A donor with mass ratio 2 in a magnetic field of 0.8, m = −1, odd in z: a moment bootstrap for the energy, and which identities to add

An electron moves at distance r from a charge 1 fixed at the origin, and at distance ρ from the z axis. Its mass is 2 along z and 1 across, so throughout, the z terms of ∇² and of products of gradients are divided by 2. A magnetic field of strength 0.8 is parallel to z. In the symmetric gauge, and with spin left out, it adds 0.8²/8 times the squared distance from the axis, and 0.8/2 times the angular momentum about it. E is the lowest level with angular momentum −1 about the z axis that is odd in z. In the crystal's effective atomic units
  H = −∇²/2 + V, with V = −1/r − 2/5 + 2ρ²/25.
A large variational calculation gives E ≈ 0.142661 (computed), and the continuum for this symmetry starts at 0.4. The task is to prove a lower bound without a basis set.

The configurations are 0 ≤ ρ ≤ r. The lowest state is unique and has no nodes beyond those that its symmetry forces, so it is χ times a function of r and ρ, where χ = (x − iy)z. As ∇²χ = 0, ∇²(χf) = χΔf, where Δf = ∇²f + 2∇χ·∇f/χ. Then
  |∇r|² = 1/2 + ρ²/(2r²), |∇ρ|² = 1, ∇r·∇ρ = ρ/r, Δr = 5/r − ρ²/(2r³), Δρ = 3/ρ.

Let ψ be the lowest state, ⟨X⟩ the mean of X with weight |ψ|², and g = ∇ ln(ψ/χ). For any function f, ⟨f(H − E)⟩ = 0, which after integrating by parts reads
  ⟨f|g|²/2 + f(V − E) − Δf/4⟩ = 0.
For any vector field Y, integrating by parts gives
  ⟨Y·g + div Y/2⟩ = 0,
where div includes the weight |χ|², so that div(h∇v) = ∇h·∇v + hΔv. Here Y and ∇f must stay bounded near the charges, have no jumps, and grow at most like a power, so that no boundary term is left. The bootstrap keeps a few of these identities, forgets that they come from a wave function, and allows any probability distribution of the configuration and of g that satisfies them. The bound is the lowest energy of any allowed distribution. An identity that this distribution already satisfies can't improve it alone. One that it violates may not either, if other distributions tie with it. To prove a bound, add the identities with multipliers, so that f and Y become sums, and κ multiplies the virial theorem, ⟨|g|²/2 − V′/2⟩ = 0, where V′ is the derivative of V with respect to a dilation, which multiplies each term by its degree in length. Completing the square in g gives
  ⟨f(V − E) − κV′/2 − Δf/4 + div Y/2 − |Y|²/(2(f + κ))⟩ ≤ 0, provided that f ≥ 0 and f + κ ≥ 0.
So if the function in these brackets is nowhere negative with E₀ in place of E, then (E − E₀)⟨f⟩ ≥ 0, and E ≥ E₀. “Proved” means that this was verified rigorously for all configurations by Bernstein subdivision. Proved bounds are rounded down, and the gaps and their percentages come from the bounds and E as printed. Limits are for ε → 0⁺, and a vanishing probability can still add to a mean that is large there. The distributions are rounded, so they meet even the kept identities only to within about 3% of their terms.

Each round scans a list of 17 simple identities for single additions, taking each f with its matching Y. It also looks for groups, by adding all the identities up to some degree and, if they gain, dropping the least useful in turn. It sets aside additions that gain too little, are numerically doubtful, or would bring more than 6 new identities or 17 in all. Of the rest it keeps the one with the largest estimate of ln(old gap/new gap)/(n + 1), even if another has a better bound. Here n is the number of identities added, and the gap is to the computed E. Any other additions shown are picked afterwards, and only if their bounds are worse and don't nearly tie. The tests on the distributions also come afterwards, and play no part in the choice.

Start with (1) and (2):
  (1) f = 1: ⟨|g|²⟩/2 − ⟨1/r⟩ − 2/5 + 2⟨ρ²⟩/25 − E = 0.
  (2) Y = ∇r: ⟨∇r·g⟩ + 5⟨1/r⟩/2 − ⟨ρ²/r³⟩/4 = 0.
With f = 1 and Y = 0.5∇r, E ≥ −0.47 is proved, which leaves a gap of 0.61 to the computed E.

Round 1. Some of the candidate identities:
  (3) The virial theorem, from ⟨[H, G]⟩ = 0 for the generator G of dilations: ⟨|g|²⟩/2 − ⟨1/r⟩/2 − 2⟨ρ²⟩/25 = 0.
  (4) f = r: ⟨r|g|²⟩/2 − 5⟨1/r⟩/4 + ⟨ρ²/r³⟩/8 − 1 − 2⟨r⟩/5 + 2⟨rρ²⟩/25 − E⟨r⟩ = 0.
  (5) Y = r∇r: ⟨r∇r·g⟩ + 11/4 = 0.
  (6) Y = ρ∇ρ: ⟨ρ∇ρ·g⟩ + 2 = 0.
  (7) f = r²: ⟨r²|g|²⟩/2 − 11/4 − ⟨r⟩ − 2⟨r²⟩/5 + 2⟨r²ρ²⟩/25 − E⟨r²⟩ = 0.
  (8) Y = r²∇r: ⟨r²∇r·g⟩ + 3⟨r⟩ + ⟨ρ²/r⟩/4 = 0.
Adding identities to those kept so far would give (computed):
  (3): no gain (meaning under about 1% of what is left to gain)
  (4) and (5): E ≥ −0.44
  (6): E ≥ −0.01
  (7) and (8): E ≥ −0.44
Keep (6). With f = 1 and Y = 0.6∇r + 0.24ρ∇ρ, E ≥ −0.011 is proved, which leaves a gap of 0.15.
The allowed distribution with the lowest energy is about this one (computed), which no wave function has:
  probability 0.912 at r = 2.05, ρ = 2.05 (perpendicular to the axis), with g = −0.6∇r − 0.492∇ρ
  probability 0.088 at r = 1/ε, ρ = 0 (far away, along the axis), with g = −0.6∇r

Round 2. Some of the candidate identities, tested on this distribution with E = −0.011:
  (9) f = ρ²: ⟨ρ²|g|²⟩/2 − 2 − ⟨ρ²/r⟩ − 2⟨ρ²⟩/5 + 2⟨ρ⁴⟩/25 − E⟨ρ²⟩ = 0.
    Here the left side is 2.29 − 2.00 − 1.87 − 1.53 + 1.29 + 0.04 ≈ −1.78.
  (10) Y = ρ²∇r: ⟨ρ²∇r·g⟩ + 7⟨ρ²/r⟩/2 − ⟨ρ⁴/r³⟩/4 = 0.
    Here the left side is −4.19 + 6.54 − 0.47 ≈ 1.88.
  (4) as above.
    Here the left side tends to −∞.
  (5) as above.
    Here the left side tends to −∞.
  (3) as above.
    Here the left side is 0.552 − 0.222 − 0.307 ≈ 0.023.
Adding identities to those kept so far would give (computed):
  (9) and (10): E ≥ 0.049
  (4) and (5): no gain
  (3): no gain
Keep (9) and (10). Leaving one of them out would give, for example (computed):
  (9) alone: no gain
With f = 1 + 0.026ρ² and Y = (0.45 + 0.06ρ²)∇r + 0.276ρ∇ρ, E ≥ 0.045 is proved, which leaves a gap of 0.098.
The allowed distribution with the lowest energy is about this one (computed), which no wave function has:
  probability 0.586 at r = 2.54, ρ = 2.54 (perpendicular to the axis), with g = −0.717∇r − 0.6∇ρ
  probability 0.32 at r = 1/ε, ρ = 0 (far away, along the axis), with g = −0.45∇r
  probability 0.094 at r = 0.55, ρ = 0.55 (perpendicular to the axis), with g = −0.464∇r − 0.151∇ρ

Round 3. Some of the candidate identities, tested on this distribution with E = 0.045:
  (3) as above.
    Here the left side is 0.542 − 0.201 − 0.305 ≈ 0.036.
  (4) as above.
    Here the left side tends to −∞.
  (5) as above.
    Here the left side tends to −∞.
  (11) Y = rρ∇ρ: ⟨rρ∇ρ·g⟩ + 2⟨r⟩ + ⟨ρ²/r⟩/2 = 0.
    Here the left side tends to +∞.
  (7) as above.
    Here the left side tends to −∞.
  (8) as above.
    Here the left side tends to −∞.
Adding identities to those kept so far would give (computed):
  (3): E ≥ 0.050
  (7) and (8): no gain
  (3), (4), (5) and (11): E ≥ 0.139
  (4) and (5): no gain
Keep (3), (4), (5) and (11). Leaving one of them out would give, for example (computed):
  (3), (4) and (5) alone: E ≥ 0.050
  (4), (5) and (11) alone: E ≥ 0.133
With f = 1 + 1.056r + 0.0006ρ², Y = (1.1685 + r + 0.0006ρ²)∇r + (0.42rρ − 0.5755ρ)∇ρ and κ = 0.5, E ≥ 0.1393 is proved, which leaves a gap of 0.0034.
One more round was tried, but did not end in a better proved bound.

With 9 identities, the gap is 0.55% of the first one, and 1.3% of the binding energy.